Closed-form bounds for a C₁₄H₁₄ hydrocarbon with one hexagon in the Hubbard model

The molecule is C₁₄H₁₄, with the SMILES C=CC=Cc1cccc(C=CC=C)c1. Its 14 carbons, numbered in that order, have one π orbital each, and the 14 bonds are 1–2–…–13, 5–14 and 9–14. The Hamiltonian is H = −t Σ hᵢⱼ + U Σ nᵢ↑nᵢ↓, where hᵢⱼ = Σσ (c†ᵢσ cⱼσ + h.c.) hops along a bond. Here t = 1 and U = 1, so energies are in units of t.

We bracket E₀, the lowest energy of this finite lattice model with 14 π electrons, from the bond graph and its spectrum. Working figures are rounded, while bounds come from interval arithmetic.

Bounds are rounded outwards (lower ones down, upper ones up), and working figures to the nearest. Gaps and percentages come from the printed bounds.

The graph is bipartite, with the seven atoms 1, 3, 5, 7, 9, 11 and 13 on one sublattice and seven on the other, so by Lieb's theorem the ground state has spin 0. Its adjacency matrix A has no zero eigenvalues, and the eigenvalues are ±x, where y = x² solves y⁷ − 14y⁶ + 75y⁵ − 196y⁴ + 262y³ − 170y² + 45y − 4 = 0. So x = 2.241, 1.802, 1.578, 1.247, 1.107, 0.511 and 0.445. Dropping the repulsion gives E₀ ≥ −2Σx ≥ −17.863.

Langer and Mattis's bound splits H − 3.5 by spin, into two copies of Tσ + 0.25Σsᵢ(nᵢσ − ½), where Tσ is one spin's hopping and sᵢ = 2nᵢ,−σ − 1 = ±1 is conserved. With s the diagonal matrix of those signs, each is at least −½tr√(A² + 0.0625 − 0.25(As + sA)). Changing sign on one sublattice reverses only the last term, so by concavity it can be dropped:
E₀ ≥ 3.5 − tr√(A² + 0.0625) ≈ 3.5 − 2(2.255 + 1.819 + 1.598 + 1.272 + 1.135 + 0.569 + 0.510) = −14.816, and the certified bound is E₀ ≥ −14.817.

Counting closed walks avoids the eigenvalues. From tr A² = 28, Jensen's inequality gives E₀ ≥ 3.5 − 14√(2 + 0.0625) ≥ −16.606. The graph has 14 bonds, 16 two-bond paths, 18 three-bond paths, two three-armed stars and one 6-cycle, so tr A⁴ = 2×14 + 4×16 = 92 and tr A⁶ = 2×14 + 12×16 + 6×18 + 12×2 + 12×1 = 364. The Gauss rule with these moments of y = x² has nodes at the roots of 7y² − 35y + 24, 0.8203 and 4.1797, with weights 9.0837 and 4.9163. It can only overestimate √(y + 0.0625), whose fourth derivative is negative, so E₀ ≥ −15.161, which recovers 81% of the 1.789 that Jensen lost.

From above, the free determinant has double occupancy 1/4 on each atom, so E₀ ≤ 3.5 − 2Σx ≤ −14.362.

The free determinant Φ can also be mixed with Σ(nᵢ↑ − ½)(nᵢ↓ − ½)Φ. Φ's bond orders pᵢⱼ = (sign A)ᵢⱼ are 0.876 (1–2), 0.477 (2–3), 0.803 (3–4), 0.435 (4–5), 0.591 (5–6), 0.613 (5–14) and 0.671 (6–7) up to symmetry. Before rounding, they have Σp⁴ = 3.202 over all pairs and Σp³ = 4.239 over bonds. By Wick's theorem the new state has norm² v = (14 + 2×3.202)/16 = 1.275, and lies (17.862 + 2×4.239)/(4v) = 5.165 above Φ. This two-state mixture has about −14.362 + 2.5825 − √(2.5825² + v), and gives E₀ ≤ −14.598.

With the two-state mixture, −14.817 ≤ E₀ ≤ −14.598, a gap of 1.5% of that state's binding energy from separate atoms. Redoing the closed-form constructions at other U gives:

U | E₀ ≥ | ≤ free determinant | ≤ two-state mixture | gap to the best of these
0.25 | −17.017 | −16.987 | −17.002 | 0.088%
0.5 | −16.230 | −16.112 | −16.173 | 0.35%
2 | −12.529 | −10.862 | −11.710 | 7.0%
3 | −10.769 | −7.362 | −9.040 | 19%
4 | −9.383 | −3.862 | −6.483 | 45%